Lower bounds from spin-reflection positivity for a C₉H₇ radical with one square and one hexagon in the Pariser–Parr–Pople model

The molecule is C₉H₇, with the SMILES [CH2]C1=Cc2ccccc21. Its nine carbons, numbered in that order, have one π orbital each, and the 10 bonds are 1–2–…–9, 2–9 and 4–9. The Hamiltonian is H = −t Σ hᵢⱼ + U Σ nᵢ↑nᵢ↓ + Σ Vᵢⱼ(nᵢ − 1)(nⱼ − 1), where hᵢⱼ = Σσ (c†ᵢσ cⱼσ + h.c.) hops along a bond. Here t = 2.4 eV and U = 11.26 eV. The geometry is idealized as flat, with bonds of 1.4 Å, regular rings and radial bonds from the rings. The last sum has each pair of atoms once. At r Å apart, Vᵢⱼ is Ohno's form U/√(1 + (Ur/14.4)²) rounded to 0.01 eV, which at the shortest distances gives 7.59 eV at 1.40 Å, 6.11 eV at 1.98 Å and 5.25 eV at 2.425 Å.

E(M) is the lowest energy of this finite lattice model with nine π electrons and Sᶻ = M, that is, with total spin at least M. We certify these energies and the spin gap.

Bounds are rounded outwards (lower ones down, upper ones up), unless marked ≈. Differences and percentages come from the printed numbers, and errors marked < are rounded up.

Atoms 1, 3, 5, 7 and 9 form one sublattice, against four in the other, and we start from half the difference, M = 1/2. Exchange particles and holes for the down spins, with a sign on one sublattice. A state becomes a 126×126 matrix W, indexed by the occupations a of five up electrons and b of five down holes. H acts as L(W) = TW + WT + D∘W, where T is the spinless hopping, ∘ multiplies entries, and D(a, b) = ½Σᵢⱼ Vᵢⱼ(aᵢ − bᵢ)(aⱼ − bⱼ) with Vᵢᵢ = 11.26 eV. Moving one electron from atom 1 to 2 costs D = 11.26 − 7.59 = 3.67 eV. The matrix V has no eigenvalue below 1.62 eV, so the cross term −a·Vb is minus a Gram matrix.

Replacing a Hermitian W by |W| can't raise that term and changes no other, so some lowest state has W₀ ⪰ 0 (Lieb). If W ≻ 0 and L(W) ⪰ eW, then E(1/2) tr(W₀W) = tr(W₀L(W)) ≥ e tr(W₀W). This matrix form of Barta's bound needs only 126×126 factorizations for 15,876 amplitudes. The Hückel levels are ±5.805, ±3.756, ±2.690, ±1.600 and 0 eV. W = 1 has L(W) = 2T, so the lowest five give e ≈ 2×(−13.851) = −27.702 eV. The best determinant found gives −18.89193 eV and a converged Lanczos vector −20.03889 eV. Errors below are measured from the latter, as shares of the correlation energy between the two, 1.14696 eV.

The matrix exp(−βT) is a projected spin-density-wave state, and multiplying its entries by exp(−gD), a Jastrow factor, keeps it positive (β and g are in 1/eV). With tr W² = 1 and δ = 10⁻⁷ added to the diagonal, the largest e and the Rayleigh quotient bracket E(1/2) (a dash is below −100):

β | g = 0 | g = 0.02 | g = 0.05 | g = 0.07 | g = 0.1
0.3 | [−30.0, −18.2] | [−22.2, −18.0] | [−21.5, −17.5] | [−21.7, −17.1] | [−22.1, −16.3]
0.5 | [–, −19.0] | [−64, −19.28] | [−22.8, −19.37] | [−20.81, −19.27] | [−21.3, −18.9]
0.7 | [–, −18.9] | [–, −19.35] | [−33, −19.71] | [−22.6, −19.76] | [−21.5, −19.62]
1.5 | [–, −18.5] | [–, −19.11] | [−59, −19.67] | [−47, −19.86] | [−37, −19.91]
3 | [–, −18.4] | [–, −19.0] | [−87, −19.61] | [−68, −19.81] | [−55, −19.88]
10 | [–, −18.4] | [–, −19.0] | [–, −19.60] | [–, −19.80] | [–, −19.88]

The best lower bound here, at β = 0.5 and g = 0.07, errs by 67%, and the best upper bound, at β = 1.5 and g = 0.1, by 11%. The latter state's own lower bound is worse than that of W = 1. Lanczos vectors grown from W = 1 needn't be positive, so δ is tuned for their lower bounds.

steps | least eigenvalue of W | δ | E(1/2) ≥ | error | E(1/2) ≤ | error
4 | −0.04 | 0.1 | −22.61 | 224% | −17.017 | 263%
8 | −0.008 | 0.1 | −21.17 | 99% | −19.778 | 23%
12 | −0.002 | 0.1 | −22.02 | 173% | −20.022 | 1.5%
16 | −5×10⁻⁴ | 0.01 | −20.89 | 74% | −20.03798 | 0.079%
24 | 4×10⁻⁶ | 3×10⁻⁴ | −20.083 | 3.8% | −20.03889 | <0.0009%
32 | 2×10⁻⁵ | 3×10⁻⁵ | −20.0420 | 0.27% | −20.03889 | <0.0009%

After 80 Lanczos steps, W's eigenvalues begin 0.945, 0.199, 0.129, 0.113 and 0.109. With δ = 10⁻⁷ it proves −20.03891 ≤ E(1/2) ≤ −20.03889 eV, in 0.1 s. Other sectors go the same way.

M | size of W | free electrons | E(M) ≥ | E(M) ≤ | E(M) − E(M − 1)
1/2 | 126 | −27.702 | −20.0390 | −20.0388 | –
3/2 | 84 | −24.502 | −17.5255 | −17.5254 | [2.5133, 2.5136]
5/2 | 36 | −19.122 | −13.4735 | −13.4734 | [4.0519, 4.0521]
7/2 | 9 | −11.610 | −8.1687 | −8.1686 | [5.3047, 5.3049]
9/2 | 1 | 0.000 | 0.0000 | 0.0000 | [8.1686, 8.1687]

So the ground state is a doublet, and the lowest state of higher spin is 2.5133 to 2.5136 eV above it, against 3.200 eV for free electrons.